Ising model on the ABC-stacked triangular lattice, with J₁, J₂, J₄, J₅ and h

The infinite ABC-stacked triangular lattice consists of the integer points (x, y, z) with x − y ≡ z mod 3, with metric R² = x² + xy + y² + 4z². Each site has a spin σ = ±1, and H = Σ J σᵢσⱼ − Σ h σᵢ, counting each pair once, with couplings labelled by symmetry class.

class | R² | example | pairs per site
1 | 3 | (0,0,0) to (1,1,0) | 3
2 | 5 | (0,0,0) to (1,0,1) | 3
4 | 9 | (0,0,0) to (3,0,0) | 3
5 | 11 | (0,0,0) to (2,1,1) | 6

Bound the ground-state energy per site, E₀, for (J₁, J₂, J₄, J₅, h) = (6, −4, 2, −1, 20), (5, −3, −1, 2, 5), (3, 1, 1, 1, 17), (12, 8, −11, 3, 125), (3, 1, −1, 2, 24) and (6, −1, −5, 3, 8).

With spatial averages M = ⟨σ⟩ and C = ⟨σᵢσⱼ⟩, the energy per site is E = 3J₁C₁ + 3J₂C₂ + 3J₄C₄ + 6J₅C₅ − hM. An inequality that holds in every state of a small cluster can be averaged over all the cluster's symmetry images. That makes it a linear constraint on these moments in any configuration, periodic or not. Below, a, b, c, … are the values on a cluster's sites, in order, and brackets give the classes of their pairs. Each step adds a constraint that the last optimum violates, and minimizes E again. The steps were picked from a wider search, with the final certificate known.

For (6, −4, 2, −1, 20), E = −20M + 18C₁ − 12C₂ + 6C₄ − 6C₅. Term by term, E ≥ −62 at the moments (M, C₁, C₂, C₄, C₅) = (1, −1, 1, −1, 1).
On the pair a (0,0,0), b (1,1,0) [in class 1], L₁ = ⟨(1−a)(1−b)⟩ = 1 − 2M + C₁ ≥ 0. It was −2 at the last optimum; now linear programming gives E ≥ −42 at (0, −1, 1, −1, 1).
On the tetrahedron a (0,0,0), b (1,1,0), c (0,3,0), d (1,0,1) [ab, bc in class 1; ad, bd in 2; ac in 4; cd in 5], ⟨(a+b+c−d−1)²⟩ = 5 − 4M + 4C₁ − 4C₂ + 2C₄ − 2C₅ ≥ 1, as the sum is odd, so L₂ = 2 − 2M + 2C₁ − 2C₂ + C₄ − C₅ ≥ 0. It was −4; now E ≥ −18 at (0, −1, 1, 1, −1).
On the rhombus a (2,−1,0), b (0,0,0), c (3,0,0), d (1,1,0) [ab, ac, ad, bd, cd in 1; bc in 4], ⟨(a+b+c+d−1)²⟩ = 5 − 8M + 10C₁ + 2C₄ ≥ 1, so L₃ = 2 − 4M + 5C₁ + C₄ ≥ 0. It was −2; now E ≥ −50/3 at (1/3, −1/3, 1, 1, −1/3).
On the tetrahedron a (2,−1,0), b (0,0,0), c (1,1,0), d (1,0,1) [ab, ac, bc in 1; ad, bd, cd in 2], ⟨(a+b+c−d−1)²⟩ = 5 − 4M + 6C₁ − 6C₂ ≥ 1, so L₄ = 2 − 2M + 3C₁ − 3C₂ ≥ 0. It was −8/3; now E ≥ −82/5 at (2/5, −1/5, 1/5, 3/5, 1).
On the tetrahedron a (0,0,0), b (1,1,0), c (−1,2,0), d (0,−1,1) [ab, ac, bc in 1; ad in 2; bd, cd in 5], ⟨(a+b+c−d−1)²⟩ = 5 − 4M + 6C₁ − 2C₂ − 4C₅ ≥ 1, so L₅ = 2 − 2M + 3C₁ − C₂ − 2C₅ ≥ 0. It was −8/5; now E ≥ −16 at (1/2, 0, 1/3, 0, 1/3).
The certificate is E + 16 = 3L₁ + (11/2)L₂ + (1/2)L₃ + (1/4)L₄ + (1/4)L₅, in which no term is negative. From above, a search of periodic cells suggests σ = −1 only at (0,0,0), with periods (1,0,1), (3,−2,−1), (1,2,−1) (4-site cell). Per cell 6 of 12, 4 of 12, 6 of 12 and 8 of 24 pairs are antiparallel, which matches the optimum, so E₀ = −16.
Relative to the ordering energy (a uniformly random configuration’s energy minus this one’s), 16, the gap went 288%, 163%, 13%, 4.2%, 2.5%, 0, and dropping one constraint reopens it to 13% (L₁), 63% (L₂), 13% (L₃), 4.2% (L₄) or 2.5% (L₅). For general couplings the multipliers are (3h − 6J₁ − 6J₄)/4 on L₁, (18J₄ + h − 6J₁ − 4J₂ − 8J₅)/8 on L₂, (6J₁ + 4J₂ + 6J₄ + 8J₅ − h)/8 on L₃, (6J₁ − 12J₂ − 18J₄ + 24J₅ − h)/16 on L₄ and (6J₁ + 4J₂ − 18J₄ − 40J₅ − h)/16 on L₅. Varying h alone, the proof holds for 16 ≤ h ≤ 24. Below 16 the structure is beaten by σ = −1 only where x + z ≡ 0 mod 2 (2-site cell), with moments (0, −1/3, 1/3, −1/3, 1/3). Above 24 it is beaten by σ = +1 everywhere, with moments (1, 1, 1, 1, 1).

For (5, −3, −1, 2, 5), E = −5M + 15C₁ − 9C₂ − 3C₄ + 12C₅. With L₁ to L₅, E ≥ −28 at (−1, −1, 1/3, 1, −1).
On (0,0,0), (−1,2,0), (2,1,1) [ab in 1; ac, bc in 5], (a+b+c)² ≥ 1 gives L₆ = 1 + C₁ + 2C₅ ≥ 0. It was −2; now E ≥ −16 at (−1, −1, 1/3, 1, 0).
On (0,0,0), (1,1,0), (1,0,1) [ab in 1; ac, bc in 2], (a+b−c)² ≥ 1 gives L₇ = 1 + C₁ − 2C₂ ≥ 0. It was −2/3; now E ≥ −31/2 at (−1/2, −1, 0, 1, 0).
On (2,−1,0), (0,0,0), (1,1,0) [all pairs in class 1], (a+b+c)² ≥ 1 gives L₈ = 1 + 3C₁ ≥ 0. It was −2; now E ≥ −15 at (0, −1/3, 1/3, 1, −1/3).
On (0,0,0), (0,3,0), (1,0,1) [ac in 2; ab in 4; bc in 5], (b+c−a)² ≥ 1 gives L₉ = 1 − C₂ − C₄ + C₅ ≥ 0. It was −2/3; now E ≥ −66/5 at (1/5, −1/3, 1/5, 7/15, −1/3).
On the tetrahedron a (0,0,0), b (0,3,0), c (1,0,1), d (−1,1,1) [cd in 1; ac, ad in 2; ab in 4; bc, bd in 5], ⟨(b+c+d−a−1)²⟩ = 5 − 4M + 2C₁ − 4C₂ − 2C₄ + 4C₅ ≥ 1, so L₁₀ = 2 − 2M + C₁ − 2C₂ − C₄ + 2C₅ ≥ 0. It was −4/15; now E ≥ −13 at (0, −1/3, 1/3, 1/3, −1/3).
The certificate is E + 13 = (7/4)L₄ + (33/8)L₆ + (13/8)L₈ + (9/4)L₉ + (3/4)L₁₀. Take σ = −1 only where y ≡ 0, 1 mod 4 (4-site cell). Per cell 8 of 12, 4 of 12, 4 of 12 and 16 of 24 pairs are antiparallel, which matches the optimum, so E₀ = −13.
Relative to the ordering energy, 13, the gap went 115%, 23%, 19%, 15%, 1.5%, 0, and dropping one constraint reopens it to 33% (L₆), 19% (L₈), 2.6% (L₉) or 1.5% (L₁₀). Dropping just L₄ costs nothing. The simpler choice of σ = −1 only where y ≡ 0 mod 3 (3-site cell) has moments (1/3, −1/3, 1/9, 1, 1/9), so the certificate's nonzero term is L₆ = 8/9, and it lies (33/8)·(8/9) = 11/3 above the lower bound.

For (3, 1, 1, 1, 17), E = −17M + 9C₁ + 3C₂ + 3C₄ + 6C₅. With L₁ to L₁₀, E ≥ −20 at (1, 1, −1, −1, −1).
On the sites of L₅, ⟨(a+b+c+d−1)²⟩ = 5 − 8M + 6C₁ + 2C₂ + 4C₅ ≥ 1, so L₁₁ = 2 − 4M + 3C₁ + C₂ + 2C₅ ≥ 0. It was −2; now E ≥ −14 at (1, 1, −1, −1, 0).
On (0,0,0), (2,1,1) [in class 5], L₁₂ = ⟨(1−a)(1−b)⟩ = 1 − 2M + C₅ ≥ 0. It was −1; now E ≥ −37/3 at (2/3, 1/3, −1, −1, 1/3).
On the centred triangle a (0,0,0), b (3,0,0), c (1,1,0), d (0,3,0) [ac, bc, cd in 1; ab, ad, bd in 4], ⟨(a+b+c+d−1)²⟩ = 5 − 8M + 6C₁ + 6C₄ ≥ 1, so L₁₃ = 2 − 4M + 3C₁ + 3C₄ ≥ 0. It was −8/3; now E ≥ −29/3 at (2/3, 1/3, −1, −1/9, 1/3).
On the parallelogram a (0,0,0), b (1,1,0), c (0,−1,1), d (1,0,1) [ab, cd in 1; ac, ad, bd in 2; bc in 5], ⟨(a+b+c+d−1)²⟩ = 5 − 8M + 4C₁ + 6C₂ + 2C₅ ≥ 1, so L₁₄ = 2 − 4M + 2C₁ + 3C₂ + C₅ ≥ 0. It was −8/3; now E ≥ −17/2 at (1/2, 0, 0, 0, 0).
The certificate is E + 17/2 = (3/80)L₃ + (33/20)L₁₁ + (9/4)L₁₂ + (79/80)L₁₃ + (9/20)L₁₄. Take σ = −1 only at (0,0,0), with periods (2,0,−1), (2,−2,1), (0,2,1) (4-site cell). Per cell 6 of 12, 6 of 12, 6 of 12 and 12 of 24 pairs are antiparallel, which matches the optimum, so E₀ = −17/2.
Relative to the ordering energy, 17/2, the gap went 135%, 65%, 45%, 14%, 0, and dropping one constraint reopens it to 9.2% (L₁₁), 39% (L₁₂), 24% (L₁₃) or 14% (L₁₄). Dropping just L₃ costs nothing. As M = 1/2 − (21/80)L₃ + (9/20)L₁₁ − (3/4)L₁₂ + (7/80)L₁₃ − (3/20)L₁₄, any configuration within ε of E₀ has 1/2 − 7ε ≤ M ≤ 1/2 + (3/11)ε.

For (12, 8, −11, 3, 125), E = −125M + 36C₁ + 24C₂ − 33C₄ + 18C₅. With L₁ to L₁₄, E ≥ −112 at (1, 1, −1/3, 1, 1).
On (0,0,0), (1,0,1) [in class 2], L₁₅ = ⟨(1−a)(1−b)⟩ = 1 − 2M + C₂ ≥ 0. It was −4/3; now E ≥ −191/2 at (1/2, 0, 0, 1, 0).
On a (2,−1,0), b (0,0,0), c (3,0,0), d (1,1,0), e (0,2,1), f (1,3,1) [ab, ac, ad, bd, cd, ef in 1; de in 2; be, df in a further class 3, with R² = 8; bc in 4; ae, ce, cf in 5; af, bf in a further class 7, with R² = 17], ⟨(a−b+2c+d+e+f−2)²⟩ = 13 − 20M + 8C₁ + 2C₂ − 4C₄ + 10C₅ ≥ 1, so L₁₆ = 6 − 10M + 4C₁ + C₂ − 2C₄ + 5C₅ ≥ 0. It was −1; now E ≥ −462/5 at (3/5, 1/5, 1/5, 1, 1/5).
On a (0,0,0), b (1,1,0), c (−1,2,0), d (0,3,0), e (1,0,1), f (−1,1,1), g (0,2,1) [ab, ac, bc, bd, cd, ef, eg, fg in 1; ae, af, be, bg, cf, cg, dg in 2; ag, bf, ce in 3; ad in 4; de, df in 5], ⟨(b+c+2d+e+f+2g−a−4)²⟩ = 29 − 56M + 16C₁ + 16C₂ − 4C₄ + 8C₅ ≥ 1, so L₁₇ = 7 − 14M + 4C₁ + 4C₂ − C₄ + 2C₅ ≥ 0. It was −2/5; now E ≥ −271/3 at (2/3, 1/3, 1/3, 1, 1/3).
The certificate is E + 271/3 = (46/3)L₁ + (23/3)L₉ + 11L₁₅ + (31/6)L₁₇ + (121/6)(1 − C₄). Take σ = −1 only where 2x + z ≡ 0 mod 6 (6-site cell). Per cell 6 of 18, 6 of 18, 0 of 18 and 12 of 36 pairs are antiparallel, which matches the optimum, so E₀ = −271/3.
Relative to the ordering energy, 271/3, the gap went 24%, 5.7%, 2.3%, 0, and dropping one constraint reopens it to 1.7% (L₁), 1.8% (L₁₅) or 2.3% (L₁₇). Dropping just L₉ costs nothing. For general couplings the multipliers are (2h − 3J₁ − 12J₂ − 24J₅)/3 on L₁, (6J₅ + h − 6J₁ − 6J₂)/3 on L₉, h − 6J₁ − 3J₂ − 6J₅ on L₁₅, (6J₁ + 6J₂ + 12J₅ − h)/6 on L₁₇ and (6J₁ + 6J₂ − 18J₄ − 24J₅ − h)/6 on (1 − C₄). Varying h alone, the proof holds for 114 ≤ h ≤ 156. Above 156 the structure is beaten by σ = +1 everywhere, with moments (1, 1, 1, 1, 1).

For (3, 1, −1, 2, 24), E = −24M + 9C₁ + 3C₂ − 3C₄ + 12C₅. With L₁ to L₁₇, E ≥ −177/13 at (3/13, 1/13, −3/13, 7/13, −7/13).
On a (0,0,0), b (2,2,0), c (0,3,0), d (3,−1,1), e (1,0,1), f (2,1,1), add these lines, whose means follow the arrows:
  −(a + c) − 2(b + d + e + f) → −10M
  bc + de + df + ef → 4C₁
  bf → C₂
  −ac → −C₄
  ad + af + bd + be + ce → 5C₅
Over 2⁶ states the least sum is −5, so L₁₈ = 5 − 10M + 4C₁ + C₂ − C₄ + 5C₅ ≥ 0. It was −6/13; now E ≥ −13 at (1/3, 1/3, −1/3, 1, −1/3).
The certificate is E + 13 = (1/2)L₉ + L₁₂ + (1/2)L₁₄ + 2L₁₈ + (1/2)(1 − C₄). Take σ = −1 only where 2x + z ≡ 0, 2 mod 6 (6-site cell). Per cell 6 of 18, 12 of 18, 0 of 18 and 24 of 36 pairs are antiparallel, which matches the optimum, so E₀ = −13.
Relative to the ordering energy, 13, the gap went 4.7%, 0, and dropping one constraint reopens it to 0.81% (L₉), 1.2% (L₁₂), 2.2% (L₁₄) or 4.7% (L₁₈). The simpler choice of σ = −1 only where y ≡ 0 mod 3 (3-site cell) has moments (1/3, −1/3, 1/9, 1, 1/9), so the certificate's nonzero terms are L₁₂ = 4/9 and L₁₄ = 4/9, and it lies 4/9 + (1/2)·(4/9) = 2/3 above the lower bound.

For (6, −1, −5, 3, 8), E = −8M + 18C₁ − 3C₂ − 15C₄ + 18C₅. With L₁ to L₁₈, E ≥ −26 at (0, −1/3, −1/3, 1, −1/3).
On the sites of L₁₆, ⟨(a−b+2c+d+e+f)²⟩ = 9 + 8C₁ + 2C₂ − 4C₄ + 10C₅ ≥ 1, so L₁₉ = 4 + 4C₁ + C₂ − 2C₄ + 5C₅ ≥ 0. It was −4/3; now E ≥ −24 at (1/6, −1/3, −1/9, 1, −1/9).
On the sites of L₁₇, ⟨(b+c+2d+e+f+2g−a−2)²⟩ = 17 − 28M + 16C₁ + 16C₂ − 4C₄ + 8C₅ ≥ 1, so L₂₀ = 4 − 7M + 4C₁ + 4C₂ − C₄ + 2C₅ ≥ 0. It was −1/6; now E ≥ −500/21 at (1/7, −1/3, −1/9, 1, −1/9).
On a (2,−1,0), b (0,0,0), c (3,0,0), d (1,1,0), e (1,0,1), f (2,1,1), g (0,2,1), add:
  −(a + b + d + e + f + g) → −6M
  ab + ad + bd + ef + eg + fg → 6C₁
  ae + be + de + df + dg → 5C₂
  −2bc → −2C₄
  2cg + ag + bf → 4C₅
  af − bg → 0, in class 3
Over 2⁷ states the least sum is −5, so L₂₁ = 5 − 6M + 6C₁ + 5C₂ − 2C₄ + 4C₅ ≥ 0. It was −6/7; now E ≥ −68/3 at (0, −1/3, −1/9, 1, −1/9).
The certificate is E + 68/3 = (8/3)L₈ + (61/6)L₉ + (1/2)L₁₉ + (4/3)L₂₁ + (7/6)(1 − C₄). Take σ = −1 only where 2x + z ≡ 0, 1, 4 mod 6 (6-site cell). Per cell 12 of 18, 10 of 18, 0 of 18 and 20 of 36 pairs are antiparallel, which matches the optimum, so E₀ = −68/3.
Relative to the ordering energy, 68/3, the gap went 15%, 5.9%, 5.0%, 0, and dropping one constraint reopens it to 9.4% (L₈), 9.4% (L₉), 2.9% (L₁₉) or 5.0% (L₂₁). As C₅ = −1/9 − (2/9)L₈ + (1/6)L₉ + (1/6)L₁₉ − (1/2)(1 − C₄), any configuration within ε of E₀ has −1/9 − (3/7)ε ≤ C₅ ≤ −1/9 + (1/3)ε.

The searches whose results were kept took 1 s.